A few dressed operators in place of all of T1 and T2: one C–C σ bond and one C–H σ bond of bicyclo[1.1.1]pentane with its C4–H11 bond stretched to 1.65 Å

Bicyclo[1.1.1]pentane (C₅H₈, SMILES C1C2CC1C2, with its heavy atoms numbered from the left), with its C4–H11 bond stretched from 1.08 to 1.65 Å. Bond lengths in Å: C3–C4 1.54. We keep 4 electrons in 4 atom-centred combinations of RHF/6-31G* orbitals, and freeze the other 34. They are 1 = sp(C3→C4), 2 = sp(C4→C3), 3 = sp(C4→H11), 4 = s(H11).

H = Σ h_pq E_pq + ½ Σ (pq|rs)(E_pq E_rs − δ_qr E_ps), where E_pq = a_p†a_q + b_p†b_q, and a and b annihilate up and down electrons. Our bounds are for this finite model, defined by these rounded integrals, with h_pq = h_qp, (pq|rs) = (qp|rs) = (rs|pq) and all others zero. All energies are in millihartree.
h11 = −1441, h22 = −1756, h33 = −1688, h44 = −1301, h12 = −427, h13 = 15, h14 = −10, h23 = −119, h24 = −5, h34 = −170
(11|11) = 769, (11|22) = 480, (11|33) = 338, (11|44) = 206, (22|22) = 799, (22|33) = 601, (22|44) = 292, (33|33) = 715, (33|44) = 375, (44|44) = 677
(12|12) = 15, (13|13) = 5, (23|23) = 55, (24|24) = 3, (34|34) = 10
(11|12) = 17, (11|13) = −31, (11|14) = −8, (11|23) = 1, (11|24) = 10, (11|34) = −11, (22|12) = 21, (22|13) = −2, (22|14) = −3, (22|23) = 12, (22|24) = 12, (22|34) = −28, (33|12) = −7, (33|13) = 19, (33|23) = 18, (33|24) = 2, (33|34) = −13, (44|12) = −1, (44|13) = 10, (44|14) = 2, (44|23) = 13, (44|24) = −7, (44|34) = −1
(12|13) = −3, (12|23) = 2, (12|24) = 1, (12|34) = 1, (13|14) = 1, (13|23) = −4, (13|24) = −1, (13|34) = 1, (14|23) = 1, (14|34) = 1, (23|24) = −5, (23|34) = 3, (24|34) = −1

Can we bound the energy E of the lowest singlet to within 0.05 with a few well-chosen sums of cubic operators? The variational 2-RDM (two-electron reduced density matrix) lower bound, or bootstrap, is a semidefinite program. Its unknowns are the one- and two-body moments (expectation values), and it minimizes ⟨H⟩ under conditions that the true state meets. The moments that it finds, the minimizer, need not be those of any state. They can be taken real, and averaged over spin rotations. We start with the sum rules ⟨N⟩ = 4, ⟨E_pq N⟩ = 4⟨E_pq⟩ and ⟨S²⟩ = 0, and with ⟨O†O⟩ ≥ 0 for every O that removes two electrons (the P condition), adds two (Q) or moves one (G). The three-index conditions T1 and T2 are large, so we impose them only on a few chosen operators, such as eigenvectors of their matrices at the current minimizer. Each can give a separate inequality, or a row of a small matrix, which covers their combinations too. At each step we try further conditions, shortlist them by their results, and from that list keep the cheapest that meets the target, or else the cheapest that gains at least three quarters as much as the best.

For orbital 1, say, α1 = a1†a1, β1 = b1†b1, α1′ = 1 − α1, n1 = E11, m1 = 2 − n1, q1 = n1 − 1, S1 is its spin, and s1 projects on single occupation. A configuration lists the number of electrons in each orbital. The upper bound comes from a trial state, here the lowest singlet eigenvector, at −4890.681. Its main configurations, with their weights rounded down, are 1111 39.5%, 2011 13.8%, 0211 13.6%, 1102 10.0%, 1120 8.9%, 0202 4.3%. Numbers are computed in floating point unless they are called proved. Proved bounds are rounded outwards. Unproved energies and gains can be off by 1 in their last digit, as we round them so that they add up. Working uses the printed numbers, an expectation value given without working uses the unrounded moments, and a 0 may be a small number rounded.

Step 1. P, Q and G give −4891.561, which leaves a gap of 0.880. We show a few of the moments, rounded, in units of 10⁻⁵. We mostly pick ones that differ a lot from the trial state's, or that a test below depends on.
moment | meaning | trial state | minimizer
S1·S3 | spin correlation of sp(C3→C4) and sp(C4→H11) | −884 | −1377
S1·S4 | spin correlation of sp(C3→C4) and s(H11) | 547 | 1118
S2·S3 | spin correlation of sp(C4→C3) and sp(C4→H11) | 754 | 1273
S2·S4 | spin correlation of sp(C4→C3) and s(H11) | −904 | −1413
S3·S4 | spin correlation of sp(C4→H11) and s(H11) | −50185 | −50353
E31² | a pair from sp(C3→C4) to sp(C4→H11) | −593 | −1120
E32² | a pair from sp(C4→C3) to sp(C4→H11) | −281 | −995
Against the trial state, the minimizer changes the terms of H that move no electrons by −1.77. Among the others, it saves most on moving a pair from sp(C4→C3) to sp(C4→H11) (−0.39).

Erdahl's T1 condition is ⟨O†O + OO†⟩ ≥ 0 for any sum O of products of three annihilators. The three-body terms cancel. T2 is like T1, but for products of a creator followed by two annihilators.
We count one eigenvector for each spin multiplet, and mark the quartets with a star. T1's lowest eigenvalues are −131, −121, −111, −108, −60. T2's lowest eigenvalues are −221, −213, −201, −181, −170. The lowest eigenvector of T2 begins 0.31 b1†b4b3 + 0.28 a3†b3a2 + 0.24 a1†a4b3 + 0.22 a1†b4a4 + 0.22 a2†a3b2. These terms carry 33% of its weight, and on their own give ⟨O†O + OO†⟩ = 6409, so the small terms are what makes it negative.

To find the numbered tests, we scan thousands of simple three-index inequalities at the minimizer, and pick a few that it breaks, favouring short ones with a large estimated gain.

(1) This tests the amplitude for moving an electron from sp(C4→C3) to s(H11) with the T2 operators u = b3†a3a4, v = b1†a1a2 and w = b4†a2a4, writing (u,v) for ⟨u†v + vu†⟩.
(u,u) = ⟨α3β3′α4 + α3′β3α4′⟩ = ⟨½ s3 + ⅔ S3·S4⟩ = ½(67277) + ⅔(−50353) ≈ 70
(v,v) = ⟨α1β1′α2 + α1′β1α2′⟩ = ⟨½ s1 + ⅔ S1·S2⟩ = ½(59099) + ⅔(−44065) ≈ 173
(w,w) = ⟨α2α4β4′ + α2′α4′β4⟩ = ⟨½ s4 + ⅔ S2·S4⟩ = ½(67531) + ⅔(−1413) = 32823.5
(u,v) = 0
(u,w) = ⟨−a3†b4†b3a2⟩ = ⟨−⅙ E42 − ⅙ E42q3 − ⅓ E32E43⟩ = −⅙(430) − ⅙(−3190) − ⅓(6315) = −1645
(v,w) = ⟨a1†b4†b1a4⟩ = ⟨−⅔ S1·S4⟩ = −⅔(1118) ≈ −745
For O = 18u + 4v + w, (O,O) = 324(70) + 16(173) + 32823.5 + 144(0) + 36(−1645) + 8(−745) = −6908.5, which is impossible. The trial state gives 7059. Mixing in 6908.5/13967.5 ≈ 49% of the trial state would repair it, so alone it can close at most that much of the gap.

T2′ extends T2 by letting each of its two squares add its own single annihilators, on any of the same orbitals, to O. Three sets in braces give the orbitals for each of O's three factors. Eigenvectors halfway to the trial state are taken at the mean of its moments and the minimizer's.
A condition's cost is its number of Lagrange multipliers: one for an equation or inequality, and r(r + 1)/2 for each spin block with r rows, which makes 424 for P, Q and G. Its gain is the rise in the bound when we add it and solve again.
To search for good orbitals for a type of condition, we estimate the gains of many choices, solve with up to three of the most promising, and list the best. Other candidates may just take the orbitals of a numbered test. In all we solve with 12 conditions, and list 11.
condition | cost | gain
lowest T1 eigenvector | 1 | 0.128
(1) alone | 1 | 0.068
3 lowest T1 eigenvectors as separate inequalities | 3 | 0.273
3 lowest T2 eigenvectors as separate inequalities | 3 | 0.286
3 lowest T1 eigenvectors as one matrix | 6 | 0.313
3 lowest T2 eigenvectors as one matrix | 6 | 0.312
6 lowest T2 eigenvectors as separate inequalities | 6 | 0.348
3 lowest T2 eigenvectors halfway to the trial state as one matrix | 6 | 0.365
T1 on {1}{3}{2,4} | 13 | 0.275
6 lowest T1 eigenvectors as one matrix | 21 | 0.434
T2′ on the commutators [H, a_p] | 78 | 0.000
We keep the 3 lowest T2 eigenvectors halfway to the trial state as one matrix, and the gap falls to 0.515.

Step 2. The unit is now 10⁻⁴.
moment | meaning | trial state | minimizer
q1q3 | excess electrons in sp(C3→C4) times excess electrons in sp(C4→H11) | 257 | 291
q2q4 | excess electrons in sp(C4→C3) times excess electrons in s(H11) | 260 | 294
E32² | a pair from sp(C4→C3) to sp(C4→H11) | −28 | −57
E31q2 | an electron from sp(C3→C4) to sp(C4→H11), times excess electrons in sp(C4→C3) | −393 | −383
E21E32 | electrons from sp(C3→C4) to sp(C4→C3) and from sp(C4→C3) to sp(C4→H11) | 692 | 708

T1's lowest eigenvalues are −13, −12, −7.8, −6.8, −5.4. T2's lowest eigenvalues are −20, −18, −16, −14, −14. The lowest eigenvector of T2 begins 0.29 a3†b4a2 + 0.29 b2†b4b3 − 0.25 a1†b4a4 + 0.24 a3†b4a4 + 0.23 a4†b3a2. These terms carry 34% of its weight, and on their own give ⟨O†O + OO†⟩ = 375.

(2) This tests the amplitude for moving an electron from sp(C3→C4) to sp(C4→H11) with the T1 operators u = a1b1a2, v = a1a2b3 and w = b1a2a3.
(u,u) = ⟨α1β1α2 + α1′β1′α2′⟩ = ⟨½ − ½ s1 + ½ q1q2⟩ = 9
(v,v) = ⟨α1α2β3 + α1′α2′β3′⟩ = ⟨¼ + ¼ q1q2 + ¼ q1q3 + ¼ q2q3 + ⅓ S1·S2 − ⅓ S1·S3 − ⅓ S2·S3⟩ = 7
(w,w) = ⟨β1α2α3 + β1′α2′α3′⟩ = ⟨¼ + ¼ q1q2 + ¼ q1q3 + ¼ q2q3 − ⅓ S1·S2 − ⅓ S1·S3 + ⅓ S2·S3⟩ = 2988
(u,v) = ⟨b3†b1 − b3†b1α1 − b3†b1α2⟩ = ⟨−⅓ E31 + ½ E31m1 − ⅓ E31q2 − ⅙ E21E32⟩ = −2
(u,w) = ⟨−a3†a1 + a3†a1β1 + a3†a1α2⟩ = ⟨⅙ E31 − ½ E31m1 + ⅙ E31q2 − ⅙ E21E32⟩ = −156
(v,w) = ⟨−a1†b3†b1a3⟩ = ⟨⅔ S1·S3⟩ = −57
For O = 16u + 11v + w, (O,O) = 256(9) + 121(7) + 2988 + 352(−2) + 32(−156) + 22(−57) = −811, which is impossible. The trial state gives 530.

condition | cost | gain
lowest T2 eigenvector | 1 | 0.198
3 lowest T1 eigenvectors as separate inequalities | 3 | 0.228
3 lowest T2 eigenvectors as separate inequalities | 3 | 0.207
3 lowest T1 eigenvectors as one matrix | 6 | 0.240
3 lowest T1 eigenvectors halfway to the trial state as one matrix | 6 | 0.242
3 lowest T2 eigenvectors as one matrix | 6 | 0.215
T1 on {1}{2}{1,3} | 7 | 0.046
6 lowest T1 eigenvectors as one matrix | 21 | 0.263
3 lowest T2 eigenvectors in one matrix with those kept | 21 | 0.230
We keep the lowest T2 eigenvector, and the gap falls to 0.317.

Step 3.
moment | meaning | trial state | minimizer
s4 | s(H11) singly occupied | 6739 | 6760
S1·S3 | spin correlation of sp(C3→C4) and sp(C4→H11) | −88 | −56
S1·S4 | spin correlation of sp(C3→C4) and s(H11) | 55 | 21
E32 | an electron from sp(C4→C3) to sp(C4→H11) | 738 | 786
E32E43 | electrons from sp(C4→C3) to sp(C4→H11) and from sp(C4→H11) to s(H11) | 611 | 640

T1's lowest eigenvalues are −4.5, −4.2, −2.6, −2.2, −1.8. T2's lowest eigenvalues are −7.5, −6.6, −6.4, −4.8, −4.8. The lowest eigenvector of T2 begins 0.45 a4†b3a3 + 0.27 a2†b3a3 − 0.27 a3†b4a2 − 0.21 a4†b4a4 − 0.21 b2†b4b3. These terms carry 44% of its weight, and on their own give ⟨O†O + OO†⟩ = 926.

(3) This tests the amplitude for moving an electron from sp(C4→C3) to s(H11) with the T1 operators u = a3a4b4, v = b2a3a4 and w = a2b3a4.
(u,u) = ⟨α3α4β4 + α3′α4′β4′⟩ = ⟨½ − ½ s4 + ½ q3q4⟩ = 7
(v,v) = ⟨β2α3α4 + β2′α3′α4′⟩ = ⟨¼ + ¼ q2q3 + ¼ q2q4 + ¼ q3q4 − ⅓ S2·S3 − ⅓ S2·S4 + ⅓ S3·S4⟩ = 10
(w,w) = ⟨α2β3α4 + α2′β3′α4′⟩ = ⟨¼ + ¼ q2q3 + ¼ q2q4 + ¼ q3q4 − ⅓ S2·S3 + ⅓ S2·S4 − ⅓ S3·S4⟩ = 3324
(u,v) = ⟨−b4†b2 + b4†b2α3 + b4†b2α4⟩ = ⟨−⅙ E42 + ½ E42n4 + ⅓ E42q3 + ⅙ E32E43⟩ = 1
(u,w) = ⟨−a3†b4†b3a2⟩ = ⟨−⅙ E42 − ⅙ E42q3 − ⅓ E32E43⟩ = −158
(v,w) = ⟨−a2†b3†b2a3⟩ = ⟨⅔ S2·S3⟩ = 30
For O = 20u − 6v + w, (O,O) = 400(7) + 36(10) + 3324 − 240(1) + 40(−158) − 12(30) = −436, which is impossible. The trial state gives 348. So alone it can close at most 436/784 ≈ 56% of the gap.

condition | cost | gain
lowest T1 eigenvector | 1 | 0.021
(3) alone | 1 | 0.012
3 lowest T1 eigenvectors as separate inequalities | 3 | 0.030
3 lowest T2 eigenvectors as separate inequalities | 3 | 0.035
3 lowest T1 eigenvectors as one matrix | 6 | 0.031
3 lowest T1 eigenvectors halfway to the trial state as one matrix | 6 | 0.029
3 lowest T2 eigenvectors as one matrix | 6 | 0.041
3 lowest T2 eigenvectors halfway to the trial state as one matrix | 6 | 0.042
3 lowest T2 eigenvectors in one matrix with those kept | 28 | 0.056
We keep the 3 lowest T2 eigenvectors halfway to the trial state as one matrix, and the gap falls to 0.275.

Step 4. The unit is now 10⁻⁵.
moment | meaning | trial state | minimizer
s2 | sp(C4→C3) singly occupied | 58688 | 58775
S1·S4 | spin correlation of sp(C3→C4) and s(H11) | 547 | 296
S2·S3 | spin correlation of sp(C4→C3) and sp(C4→H11) | 754 | 532
E32 | an electron from sp(C4→C3) to sp(C4→H11) | 7383 | 7845
E31q2 | an electron from sp(C3→C4) to sp(C4→H11), times excess electrons in sp(C4→C3) | −3935 | −4147
Against the trial state, the minimizer changes the terms of H that move no electrons by −0.714. Among the others, it saves most on moving an electron from sp(C4→C3) to sp(C4→H11) (−0.801).

T1's lowest eigenvalues are −43, −37, −22, −20, −17. T2's lowest eigenvalues are −67, −63, −53, −46, −44. The lowest eigenvector of T2 begins 0.44 a4†b3a3 + 0.35 a4†b3a1 − 0.24 a4†b4a4 + 0.21 a3†b4a1 + 0.19 a4†b4a1. These terms carry 45% of its weight, and on their own give ⟨O†O + OO†⟩ = 7279.

(4) This tests the amplitude for moving an electron from sp(C3→C4) to sp(C4→H11) with the T1 operators u = a1a2b2, v = a3a4b4 and w = a2b2a3.
(u,u) = ⟨α1α2β2 + α1′α2′β2′⟩ = ⟨½ − ½ s2 + ½ q1q2⟩ = 235
(v,v) = ⟨α3α4β4 + α3′α4′β4′⟩ = ⟨½ − ½ s4 + ½ q3q4⟩ = 77
(w,w) = ⟨α2β2α3 + α2′β2′α3′⟩ = ⟨½ − ½ s2 + ½ q2q3⟩ = 19032
(u,v) = 0
(u,w) = ⟨−a3†a1 + a3†a1α2 + a3†a1β2⟩ = ⟨½ E31q2⟩ = −2073
(v,w) = ⟨a4†b4†b2a2⟩ = ⟨½ E42²⟩ = −283
For O = 9u + 4v + w, (O,O) = 81(235) + 16(77) + 19032 + 72(0) + 18(−2073) + 8(−283) = −279, which is impossible. The trial state gives 639.

We solve with 11 conditions, and list 10.
condition | cost | gain
3 lowest T1 eigenvectors as separate inequalities | 3 | 0.058
3 lowest T2 eigenvectors as separate inequalities | 3 | 0.064
3 lowest T1 eigenvectors as one matrix | 6 | 0.061
3 lowest T1 eigenvectors halfway to the trial state as one matrix | 6 | 0.063
3 lowest T2 eigenvectors as one matrix | 6 | 0.066
(4) with any coefficients | 6 | 0.002
6 lowest T2 eigenvectors as one matrix | 16 | 0.070
6 lowest T1 eigenvectors as one matrix | 21 | 0.083
T1 on {4}{2,3}{2,3,4} | 22 | 0.012
3 lowest T2 eigenvectors in one matrix with those kept | 55 | 0.122
We keep the 3 lowest T2 eigenvectors in one matrix with those kept, and the gap falls to 0.153.

Step 5.
moment | meaning | trial state | minimizer
q3 | excess electrons in sp(C4→H11) | −1998 | −2446
q4 | excess electrons in s(H11) | 1888 | 2332
E41 | an electron from sp(C3→C4) to s(H11) | −6599 | −6305
E31n3 | an electron from sp(C3→C4) to sp(C4→H11), times electrons in sp(C4→H11) | 1217 | 1273
E41E34 | electrons from sp(C3→C4) to s(H11) and from s(H11) to sp(C4→H11) | −8176 | −7916

T1's lowest eigenvalues are −25, −23, −14, −13, −6.5. T2's lowest eigenvalues are −38, −33, −26, −25*, −23. The lowest eigenvector of T2 begins 0.31 a2†a3b1 + 0.30 a1†a3b2 + 0.26 a2†a3b2 + 0.26 a1†a3b1 + 0.22 a3†b3a3. These terms carry 37% of its weight, and on their own give ⟨O†O + OO†⟩ = 2455.

(5) This tests the amplitude for moving an electron from sp(C4→C3) to s(H11) with the T2 operators u = b3†a3a4, v = b1†a3a4 and w = b3†a2a3.
(u,u) = ⟨α3β3′α4 + α3′β3α4′⟩ = ⟨½ s3 + ⅔ S3·S4⟩ = 73
(v,v) = ⟨β1′α3α4 + β1α3′α4′⟩ = ⟨¼ − ¼ q1q3 − ¼ q1q4 + ¼ q3q4 + ⅓ S1·S3 + ⅓ S1·S4 + ⅓ S3·S4⟩ = 76
(w,w) = ⟨α2α3β3′ + α2′α3′β3⟩ = ⟨½ s3 + ⅔ S2·S3⟩ = 34147
(u,v) = ⟨b3†b1 − b3†b1α3 − b3†b1α4⟩ = ⟨⅙ E31 − ½ E31n3 − ⅓ E31q4 − ⅙ E41E34⟩ = −19
(u,w) = ⟨−a4†a2α3 + a4†a2β3⟩ = ⟨⅙ E42 + ⅙ E42q3 + ⅓ E32E43⟩ = 1398
(v,w) = ⟨a4†b3†b1a2⟩ = ⟨⅓ E31E42 + ⅙ E41E32⟩ = 456
For O = 20u + 10v − w, (O,O) = 400(73) + 100(76) + 34147 + 400(−19) − 40(1398) − 20(456) = −1693, which is impossible. The trial state gives 4746.

condition | cost | gain
lowest T1 eigenvector | 1 | 0.027
lowest T2 eigenvector | 1 | 0.027
3 lowest T1 eigenvectors as separate inequalities | 3 | 0.029
3 lowest T2 eigenvectors as separate inequalities | 3 | 0.032
3 lowest T1 eigenvectors as one matrix | 6 | 0.030
3 lowest T2 eigenvectors as one matrix | 6 | 0.040
(5) with any coefficients | 6 | 0.001
T1 on {1}{2}{1,2,3} | 11 | 0.001
6 lowest T1 eigenvectors as one matrix | 21 | 0.056
3 lowest T2 eigenvectors in one matrix with those kept | 91 | 0.068
We keep the 6 lowest T1 eigenvectors as one matrix, and the gap falls to 0.097.

Step 6.
moment | meaning | trial state | minimizer
q1 | excess electrons in sp(C3→C4) | −151 | −344
q3 | excess electrons in sp(C4→H11) | −1998 | −2548
q4 | excess electrons in s(H11) | 1888 | 2492
E32 | an electron from sp(C4→C3) to sp(C4→H11) | 7383 | 7785
E43 | an electron from sp(C4→H11) to s(H11) | 93215 | 93258

T1's lowest eigenvalues are −12, −12, −8.6, −5.8, −4.7. T2's lowest eigenvalues are −23, −20, −17, −15, −12. The lowest eigenvector of T2 begins 0.41 b4†b4b3 + 0.38 a4†b3a3 + 0.27 a4†a4b3 − 0.23 b3†b4b3 − 0.21 a4†b3a1. These terms carry 48% of its weight, and on their own give ⟨O†O + OO†⟩ = 2990.

condition | cost | gain
lowest T2 eigenvector | 1 | 0.012
3 lowest T1 eigenvectors as separate inequalities | 3 | 0.011
3 lowest T2 eigenvectors as separate inequalities | 3 | 0.013
3 lowest T1 eigenvectors as one matrix | 6 | 0.013
3 lowest T1 eigenvectors halfway to the trial state as one matrix | 6 | 0.018
3 lowest T2 eigenvectors as one matrix | 6 | 0.017
3 lowest T1 eigenvectors in one matrix with those kept | 45 | 0.021
3 lowest T2 eigenvectors in one matrix with those kept | 91 | 0.026
We keep the 3 lowest T1 eigenvectors in one matrix with those kept, and the gap falls to 0.076.

We stop here, at our limit of six steps.

These six additions cost 134, and fall short of the target. Leaving out each addition in turn would lose 0.000, 0.000, 0.000, 0.070, 0.000 and 0.021. For comparison, P, Q and G would leave 0.055 with all of T1 at a cost of 220, or 0.000 with all of T2′ at a cost of 2928.

For the conditions that we kept, the Lagrange multipliers write H as a constant plus terms with nonnegative expectation values (a sum-of-squares certificate, too long to print). Rounding them and the trial state, checking in exact arithmetic and rounding the result outwards proves −4890.758 ≤ E ≤ −4890.681.
Evaluating the certificate in the trial state shows where the remaining gap is, rounded so as to add up: 0.005 in P, 0.009 in Q, 0.039 in G, 0.017 in step 4's addition, 0.001 in step 5's addition and 0.005 in step 6's addition. The other conditions have under 0.001 each.